Ground-state bootstrap of two planar rotors with nematic coupling

The angles φⱼ have period 2π, and nⱼ = −i ∂/∂φⱼ has no cut-off. H = n₁² + n₂² + V, with
  V = 0.5 cos(φ₁ − φ₂) − cos 3φ₁ − cos(2φ₁ − 2φ₂).
Bound the ground energy E₀ on both sides.

Bounds are rounded outwards (lower ones down, upper ones up). Gaps and growth factors come from the printed numbers, and keep two significant digits.

The ground state is invariant under (φ₁, φ₂) → (−φ₁, −φ₂). For an angle θ, write i[H, θ] = 2κm with [θ, m] = i, and V′ = i[m, V]. The stationarity of m sin tθ is the recursion 2κt⟨m cos tθ m⟩ = ⟨V′ sin tθ⟩ − ½κt³⟨cos tθ⟩. For instance, at t = 1:
  θ = 3φ₁: κ = 9, m = (1/3)n₁, V′ = (−sin(φ₁ − φ₂) + 6 sin 3φ₁ + 4 sin(2φ₁ − 2φ₂))/6
    ⟨m cos θ m⟩ = (6 − 54⟨cos 3φ₁⟩ − ⟨cos(2φ₁ + φ₂)⟩ + 4⟨cos(φ₁ + 2φ₂)⟩ + ⟨cos(4φ₁ − φ₂)⟩ − 6⟨cos 6φ₁⟩ − 4⟨cos(5φ₁ − 2φ₂)⟩)/216
  θ = 2φ₁ − 2φ₂: κ = 8, m = 0.25n₁ − 0.25n₂, V′ = −0.25 sin(φ₁ − φ₂) + 0.75 sin 3φ₁ + sin(2φ₁ − 2φ₂)
    ⟨m cos θ m⟩ = (4 − ⟨cos(φ₁ − φ₂)⟩ + 3⟨cos(φ₁ + 2φ₂)⟩ − 32⟨cos(2φ₁ − 2φ₂)⟩ + ⟨cos(3φ₁ − 3φ₂)⟩ − 3⟨cos(5φ₁ − 2φ₂)⟩ − 4⟨cos(4φ₁ − 4φ₂)⟩)/128
  θ = φ₁ − φ₂: κ = 2, m = 0.5n₁ − 0.5n₂, V′ = −0.5 sin(φ₁ − φ₂) + 1.5 sin 3φ₁ + 2 sin(2φ₁ − 2φ₂)
    ⟨m cos θ m⟩ = (−1 + 3⟨cos(2φ₁ + φ₂)⟩ + ⟨cos(2φ₁ − 2φ₂)⟩ − 3⟨cos(4φ₁ − φ₂)⟩ − 4⟨cos(3φ₁ − 3φ₂)⟩)/16

For a real periodic F, H is the local energy ε = (H exp F)/exp F plus a positive form in the operators ∂ⱼ − ∂ⱼF. Take
  F = −0.3 cos(φ₁ − φ₂) + 0.1 cos 3φ₁ + 0.08 cos(2φ₁ − 2φ₂)
  ∂₁F = 0.3 sin(φ₁ − φ₂) − 0.3 sin 3φ₁ − 0.16 sin(2φ₁ − 2φ₂)
  ∂₂F = −0.3 sin(φ₁ − φ₂) + 0.16 sin(2φ₁ − 2φ₂)
  ε = −0.1606 − 0.004 cos(φ₁ − φ₂) − 0.1 cos 3φ₁ + 0.09 cos(2φ₁ + φ₂) − 0.048 cos(φ₁ + 2φ₂) − 0.27 cos(2φ₁ − 2φ₂) − 0.09 cos(4φ₁ − φ₂) + 0.045 cos 6φ₁ − 0.096 cos(3φ₁ − 3φ₂) + 0.048 cos(5φ₁ − 2φ₂) + 0.0256 cos(4φ₁ − 4φ₂)
A sum of squares proves ε ≥ −0.58, so E₀ ≥ −0.58. With more harmonics,
  F = −0.25 cos(φ₁ − φ₂) + 0.1 cos 3φ₁ − 0.03 cos(2φ₁ + φ₂) + 0.11 cos(2φ₁ − 2φ₂) + 0.01 cos(4φ₁ − φ₂)
  ε = −0.159 + 0.116 cos(φ₁ − φ₂) − 0.08 cos 3φ₁ − 0.086 cos(2φ₁ + φ₂) − 0.0735 cos(φ₁ + 2φ₂) + 0.0066 cos 3φ₂ − 0.0554 cos(2φ₁ − 2φ₂) + 0.0884 cos(4φ₁ − φ₂) + 0.0429 cos 6φ₁ − 0.018 cos(5φ₁ + φ₂) + 0.00225 cos(4φ₁ + 2φ₂) − 0.11 cos(3φ₁ − 3φ₂) + 0.0535 cos(5φ₁ − 2φ₂) + 0.012 cos(7φ₁ − φ₂) + 0.0484 cos(4φ₁ − 4φ₂) + 0.011 cos(6φ₁ − 3φ₂) + 0.00085 cos(8φ₁ − 2φ₂)
Now ε ≥ −0.45, so E₀ ≥ −0.45.

At level L, an operator O combines products of up to L of V's exponentials, and of up to L − 1 with one nⱼ. Every state has ⟨O†O⟩ ≥ 0, and the ground state is stationary and has ⟨O†[H, O]⟩ ≥ 0 too. The least and greatest ⟨H⟩ that they allow bound E₀, by exactly checked semidefinite duals. The gap is from the lower bound to the best trial energy, relative to the energy gained from V, −E₀ ≈ 0.206.

L | operators | lower, from ⟨O†O⟩ alone | lower | upper | gap | seconds
1 | 9 | −0.426 | −0.255 | none | 0.24 | 0.04
2 | 35 | −0.2071 | −0.205966 | 4.975 | 4.0×10⁻⁴ | 0.2
3 | 85 | −0.2058873 | −0.205883311 | 1.598 | 1.9×10⁻⁸ | 4

Trial states give E₀ ≤ −0.055 (a product state) and E₀ ≤ −0.205883307 (all |nⱼ| ≤ 15). With constraints left out at level 2:

restriction | lower | distance from the best trial energy grows by
only multiples of one term's angle | −0.2080 | ×26
⟨O†[H, O]⟩ ≥ 0 only at level 1, stationarity kept | −0.20661 | ×8.8
no product of two exponentials | −0.2098 | ×47
no new operator uses 2φ₁ − 2φ₂ | −0.217 | ×130
no new operator uses φ₁ − φ₂ | −0.2082 | ×28

The constraints bound other means too. The last two columns are uncertified.

mean of | certified at level 2, with ⟨H⟩ ≤ the trial energy | an optimum of ⟨O†O⟩ ≥ 0 at level 1 | product state
cos(2φ₁ − 2φ₂) | [0.1541, 0.1559] | 0.32 | 0 within 10⁻⁴
cos(φ₁ − φ₂) | [−0.3376, −0.3312] | −0.42 | 0 within 10⁻⁴
cos 3φ₁ | [0.1139, 0.1159] | 0.26 | 0.11
n₁² | [0.1418, 0.1449] | 0.20 | 0.055
n₁n₂ | [−0.0847, −0.0828] | −0.085 | 0 within 10⁻⁴
n₂² | [0.0869, 0.0890] | 0.15 | 0 within 10⁻⁴

Second-order perturbation theory gives −0.1806, which is provably too high.